An exciton in a polarizable monolayer in a magnetic field

The Rytova–Keldysh attraction with screening length r₀ = 2 is v = ∫₀^∞ e^(−t) dt/√(r² + 4t²). In excitonic units the relative motion in the continuum plane has H = −½∇² + V, with V = −v + 0.0002r² for equal masses and zero pseudomomentum in a field B = 0.04. Enclose E, the third level with angular momentum m = 0.

Bounds are rounded outwards (lower ones down, upper ones up), and coefficients so as to lower each tangent and raise the parabola. Gaps and percentages come from the printed numbers.

Near 0, v ≈ 0.5 ln(2.246/r) + 0.25r, and far out v ≈ 1/r − 4/r³. Since V ≥ −1/r, the Coulomb level with two nodes, n = 5/2, gives E ≥ −1²/(2·2.5²) = −2/25. V is convex in 1/r, so it lies above its tangent at r = 6.4, 0.0101 − 0.9494/r. Hence E ≥ 0.0101 − 0.9494²/(2·2.5²) ≥ −0.0621. V is concave in r², so it lies below the parabola −0.1116 + 0.000415r² that touches at r = 13. Its frequency is ω = √0.00083, so E ≤ −0.1116 + 5ω ≤ 0.0325.

Some values, each from the unrounded v:
r | r·v | V | tangent | parabola
0.3 | 0.322 | −1.07 | −3.15 | −0.112
1 | 0.592 | −0.592 | −0.939 | −0.111
3 | 0.835 | −0.276 | −0.306 | −0.108
5 | 0.911 | −0.177 | −0.180 | −0.101
8 | 0.955 | −0.107 | −0.109 | −0.0850
10 | 0.968 | −0.0768 | −0.0848 | −0.0701
20 | 0.991 | 0.0305 | −0.0374 | 0.0544
30 | 0.996 | 0.147 | −0.0215 | 0.262
50 | 0.998 | 0.480 | −0.00889 | 0.926

Temple's E ≥ ⟨H⟩ − variance/(ρ − ⟨H⟩) needs a floor ρ under all but three levels of m = 0. The tangent at r = 9.5, with n = 7/2, gives 0.0482 − 1.253²/(2·3.5²) ≥ −0.0159. Counting nodes in a staircase below V gives ρ = 0.0371.

Lehmann's and Ritz's bounds from (1 + αr)exp(−αr), with a geometric sequence of α chosen afresh in each row. The moments (uncertified) are Ritz's, and the variance is that of the mixture with the highest Temple bound. Gaps are relative to the last ⟨v⟩.
functions | first α | ratio | ⟨r⟩ | ⟨v⟩ | variance | lower | upper | gap/⟨v⟩ | seconds, given the α
3 | 0.33 | 1.2 | 12.4 | 0.110 | 4.4e-4 | −0.0224 | −0.0134 | 0.073 | 0.07
4 | 0.3 | 1.2 | 10.9 | 0.133 | 5.4e-4 | −0.0231 | −0.0150 | 0.066 | 0.05
5 | 0.4 | 1.2 | 11.2 | 0.122 | 1.6e-4 | −0.0188 | −0.0165 | 0.019 | 0.06
7 | 0.4 | 1.3 | 11.0 | 0.123 | 4.8e-5 | −0.01787 | −0.01698 | 0.0072 | 0.07
10 | 0.3 | 1.3 | 10.9 | 0.123 | 1.3e-5 | −0.01742 | −0.01719 | 0.0019 | 0.09
14 | 0.4 | 1.2 | 10.9 | 0.123 | 4.2e-6 | −0.017269 | −0.017210 | 4.8e-4 | 0.1
19 | 0.4 | 1.2 | 10.9 | 0.123 | 7.2e-7 | −0.017222 | −0.017210 | 9.8e-5 | 0.3

So −0.017222 ≤ E ≤ −0.017210. Half of the variance comes from r < 12 with three functions, and from r < 0.029 with 19. Relative to ⟨v⟩, the earlier lower bounds fall short of the best upper one by 51% (Coulomb) and 36% (tangent).

Some low levels:
m, level | tangent | parabola | lower | upper
0, 1 | −0.4774 | −0.252 | −0.37388 | −0.37387
1, 1 | −0.1526 | −0.0971 | −0.13698 | −0.13696
0, 2 | −0.1526 | −0.0361 | −0.09914 | −0.09912
2, 1 | −0.0621 | −0.0361 | −0.05414 | −0.05413
1, 2 | −0.0621 | 0.0019 | −0.03786 | −0.03784
0, 3 | −0.0621 | 0.0325 | −0.01723 | −0.01721
So 2p lies at least 0.0378 below 2s.